The anatomy of a DQG certificate for H₂AsCl with As–Cl at 3.7 Å, (6e, 6o)

The model geometry is Cs, with these bond lengths in Å: As–Cl 2.20; each As–H 1.53. Angles: H1–As–H2 91°, H1–As–Cl 96°. From there As–Cl is set to 3.7 Å, the pieces moving rigidly. H is the Coulomb Hamiltonian of 6 electrons in the 6 natural orbitals of a ¹A′ CASSCF/cc-pVDZ solution, with 23 inner orbitals (17 a′, 6 a″) kept full. This finite model is defined by its integrals in double precision, and its lower bounds say nothing about the continuum.

Orbitals (Cs labels; main atomic weights):
1 (a′): σ(As–H); As 4p 54%, H 1s 44%
2 (a″): σ(As–H); H 1s 53%, As 4p 45%
3 (a′): σ(As–Cl); Cl 3p 56%, As 4p 44%
4 (a′): σ*(As–Cl); As 4p 56%, Cl 3p 44%
5 (a″): σ*(As–H); As 4p 52%, H 1s 46%
6 (a′): σ*(As–H); H 1s 49%, As 4p 34%

The determinant Φ with occupations |222000⟩ lies at −2694.6858 hartree. E is H's lowest singlet eigenvalue, in millihartree (mEh) from there, and −E will be called the correlation energy. Which spin and symmetry blocks of the D, Q and G conditions carry the lower bound, and which squares hold its slack?

Energy bounds are rounded outwards (lower ones down, upper ones up). The gaps and percentages that follow come from the printed numbers, except the channels' shares in Φ and Ψ, which are rounded to add up to 100%.

⟨H⟩ is linear in the one- and two-electron density matrices (the moments), so its minimum under conditions that every state obeys is a lower bound, here certified in interval arithmetic. The minimizing moments are called the optimum. With annihilators a, occupations n = a†a and their total N, ⟨B†B⟩ ≥ 0 for any linear combination B of monomials aa (D), a†a† (Q) or a†a (G). For aaa (T1) or a†aa (T2), the three-electron terms cancel in ⟨B†B + BB†⟩ ≥ 0. T2′ is ⟨B†B + CC†⟩ ≥ 0, where C is of type a†aa and B adds single annihilators to it. The moments are spin-invariant, and obey the sum rules ⟨X(N − 6)⟩ = ⟨XS_z⟩ = 0 for X = 1 or a†a. So the 6 electrons form 6 singlet and 9 triplet pairs, as do the 6 holes. The singlet operators are P(p,q) = (a_p↑a_q↓ + a_q↑a_p↓)/√2, P(p,p) = a_p↑a_p↓ and C(p,q) = (a†_p↑a_q↑ + a†_p↓a_q↓)/√2, and the triplets are represented by R(p,q) = a_p↑a_q↑ and M(p,q) = a†_p↑a_q↓. Each condition thus splits into a singlet and a triplet channel, which are matrices with a row for each operator.

Full CI (95 ¹A′ functions) gives a state Ψ with the leading weights |222000⟩ 0.696, |220200⟩ 0.274, |112011⟩ 0.0088, |202020⟩ 0.0044, |110211⟩ 0.0035, |022002⟩ 0.0027 and occupations 1.974, 1.967, 1.434, 0.566, 0.030, 0.028. Ψ proves E ≤ −129.0459 and is numerically exact, so a lower bound's gap to that is its own slack. DQG gives E ≥ −131.67 in 0.1 s, a gap of 2.6241 mEh, or 2.0% of the correlation energy.

The multipliers found write H − L = Σ w B†B, with L the bound and w ≥ 0 in mEh, up to the sum rules and the spin average. So in Φ the squares add up to −L = 131.67 mEh. These are the largest, with the leading terms of each normalized B (all such details are uncertified).
block | terms of B that annihilate Φ | its other terms | w | ⟨B†B⟩ in Φ | product
Q singlet A′ | 0.67 P†(3,4) − 0.63 P†(3,3) + … | −0.39 P†(4,4) + … | 188 | 0.15 | 28.2
G singlet A′ | 0.62 C(2,5) − 0.57 C(1,6) − 0.43 C(3,4) + … | −0.30 C(4,3) + 0.09 C(5,2) − 0.08 C(6,1) + … | 267 | 0.10 | 26.7
G singlet A′ | 0.47 C(4,4) − 0.42 C(3,4) − 0.28 C(2,5) + … | 0.45 C(3,3) − 0.25 C(4,3) − 0.23 C(2,2) − 0.23 C(1,1) + … | 425 | 0.061 | 25.9
G triplet A′ | 0.70 M(1,6) − 0.69 M(2,5) + … | 0.09 M(5,2) − 0.09 M(6,1) − 0.04 M(4,3) | 833 | 0.017 | 14.2
That is 72% of the sum.

In Ψ they add up to the gap, and the bound would be exact if every B annihilated Ψ. These are the largest there.
block | terms of B that annihilate Φ | its other terms | w | ⟨B†B⟩ in Ψ | product
G singlet A″ | 0.57 C(1,2) − 0.54 C(6,5) − 0.33 C(2,1) + … | 0.04 C(6,2) − 0.03 C(5,1) | 73.2 | 0.0062 | 0.454
G triplet A′ | 0.70 M(1,6) − 0.69 M(2,5) + … | 0.09 M(5,2) − 0.09 M(6,1) − 0.04 M(4,3) | 833 | 0.00039 | 0.325
G singlet A′ | 0.62 C(2,5) − 0.57 C(1,6) − 0.43 C(3,4) + … | −0.30 C(4,3) + 0.09 C(5,2) − 0.08 C(6,1) + … | 267 | 0.00080 | 0.214
G singlet A′ | 0.71 C(4,6) − 0.51 C(1,3) + 0.35 C(3,6) + … | −0.04 C(4,3) − 0.02 C(6,3) + … | 18.8 | 0.011 | 0.207
That is 46% of the sum.

Each channel's share of those two sums, over all its squares before rounding, and the bound without it:
channel | rows | in Φ | in Ψ | E ≥ without it | factor on the gap
D singlet | 21 | 4% | 11% | −134.66 | ×2.14
D triplet | 15 | < 1% | 10% | −131.69 | ×1.01
Q singlet | 21 | 26% | 9% | −135.42 | ×2.43
Q triplet | 15 | < 1% | 4% | −131.67 | ×1.00
G singlet | 36 | 43% | 43% | −165.1 | ×13.7
G triplet | 36 | 27% | 23% | −137.60 | ×3.26

Without the G singlet, the optimum violates G, for example on orbitals 1 [σ(As–H)], 3 [σ(As–Cl)], 4 [σ*(As–Cl)] and 6 [σ*(As–H)]. Take B₁ = a†₄↓a₃↓, B₂ = a†₃↑a₄↑ and B₃ = a†₁↑a₆↑.
rounded mean of | Ψ | optimum
B₁†B₁ = n₃↓(1−n₄↓) = n₃↓ − n₃↓n₄↓ | 0.716 | 0.714
B₂†B₂ = (1−n₃↑)n₄↑ = n₄↑ − n₃↑n₄↑ | 0.282 | 0.286
B₃†B₃ = (1−n₁↑)n₆↑ = n₆↑ − n₁↑n₆↑ | 0.007 | 0.028
B₁†B₂ = a†₃↓a₄↓a†₃↑a₄↑ = a†₃↑a†₃↓a₄↓a₄↑ | −0.449 | −0.452
B₁†B₃ = a†₃↓a₄↓a†₁↑a₆↑ = −a†₁↑a†₃↓a₆↑a₄↓ | −0.013 | −0.120
B₂†B₃ = a†₄↑a₃↑a†₁↑a₆↑ = −a†₁↑a†₄↑a₆↑a₃↑ | 0.009 | −0.045
For B = B₁ + B₂ + B₃, the last column gives ⟨B†B⟩ = 0.714 + 0.286 + 0.028 − 2×0.452 − 2×0.120 − 2×0.045 = −0.206, against 0.099 in Ψ.

Without the G triplet, the optimum violates G, for example on orbitals 1 [σ(As–H)], 3 [σ(As–Cl)], 4 [σ*(As–Cl)] and 6 [σ*(As–H)]. Take B₁ = a†₄↑a₃↓, B₂ = a†₃↑a₄↓ and B₃ = a†₁↑a₆↓.
rounded mean of | Ψ | optimum
B₁†B₁ = n₃↓(1−n₄↑) = n₃↓ − n₃↓n₄↑ | 0.717 | 0.718
B₂†B₂ = (1−n₃↑)n₄↓ = n₄↓ − n₃↑n₄↓ | 0.282 | 0.282
B₃†B₃ = (1−n₁↑)n₆↓ = n₆↓ − n₁↑n₆↓ | 0.008 | 0.016
B₁†B₂ = a†₃↓a₄↑a†₃↑a₄↓ = −a†₃↑a†₃↓a₄↓a₄↑ | 0.449 | 0.449
B₁†B₃ = a†₃↓a₄↑a†₁↑a₆↓ = −a†₁↑a†₃↓a₆↓a₄↑ | 0.018 | 0.061
B₂†B₃ = a†₄↓a₃↑a†₁↑a₆↓ = −a†₁↑a†₄↓a₆↓a₃↑ | 0.013 | 0.024
For B = 2B₁ − 3B₂ − 2B₃, the last column gives ⟨B†B⟩ = 4×0.718 + 9×0.282 + 4×0.016 − 12×0.449 − 8×0.061 + 12×0.024 = −0.114, against 0.062 in Ψ.

Without the Q singlet, the optimum violates Q, for example on orbitals 1 [σ(As–H)], 3 [σ(As–Cl)] and 4 [σ*(As–Cl)]. Take B₁ = a†₄↑a†₄↓, B₂ = a†₃↑a†₃↓ and B₃ = a†₁↑a†₁↓.
rounded mean of | Ψ | optimum
B₁†B₁ = (1−n₄↑)(1−n₄↓) = 1 − n₄↑ − n₄↓ + n₄↑n₄↓ | 0.716 | 0.693
B₂†B₂ = (1−n₃↑)(1−n₃↓) = 1 − n₃↑ − n₃↓ + n₃↑n₃↓ | 0.282 | 0.255
B₃†B₃ = (1−n₁↑)(1−n₁↓) = 1 − n₁↑ − n₁↓ + n₁↑n₁↓ | 0.006 | 0.001
B₁†B₂ = a₄↓a₄↑a†₃↑a†₃↓ = a†₃↑a†₃↓a₄↓a₄↑ | −0.449 | −0.422
B₁†B₃ = a₄↓a₄↑a†₁↑a†₁↓ = a†₁↑a†₁↓a₄↓a₄↑ | −0.004 | −0.086
B₂†B₃ = a₃↓a₃↑a†₁↑a†₁↓ = a†₁↑a†₁↓a₃↓a₃↑ | 0.003 | −0.015
For B = B₁ + 2B₂ + 2B₃, the last column gives ⟨B†B⟩ = 0.693 + 4×0.255 + 4×0.001 − 4×0.422 − 4×0.086 − 8×0.015 = −0.435, against 0.080 in Ψ.

Without the D singlet, the optimum violates D, for example on orbitals 3 [σ(As–Cl)], 4 [σ*(As–Cl)] and 6 [σ*(As–H)]. Take B₁ = a₆↓a₆↑ and B₂ = a₄↓a₃↑.
rounded mean of | Ψ | optimum
B₁†B₁ = n₆↑n₆↓ | 0.007 | 0.007
B₂†B₂ = n₃↑n₄↓ | 0.001 | 0.004
B₁†B₂ = a†₆↑a†₆↓a₄↓a₃↑ | 0.000 | −0.027
In the last column the cross term's size exceeds the Cauchy–Schwarz limit √(0.007×0.004) = 0.005. For B = B₁ + B₂, ⟨B†B⟩ = 0.007 + 0.004 − 2×0.027 = −0.043, against 0.008 in Ψ.

Dropping a single symmetry block of G gives these lower bounds, and factors on the gap.
symmetry | rows | singlet | triplet
A′ | 20 | −165.1 (×13.7) | −137.38 (×3.18)
A″ | 16 | −133.45 (×1.68) | −134.52 (×2.09)

Adding three-index channels to DQG, one at a time:
added | rows | E ≥ | gap closed | seconds
T1 doublet | 70 | −129.353 | 88% | 0.2
T1 quartet | 20 | −131.50 | 6.5% | 0.1
T2′ doublet | 222 | −129.0548 | 99.7% | 0.6
T2′ quartet | 90 | −129.591 | 79% | 0.2
all four | 402 | −129.0532 | 99.7% | 0.8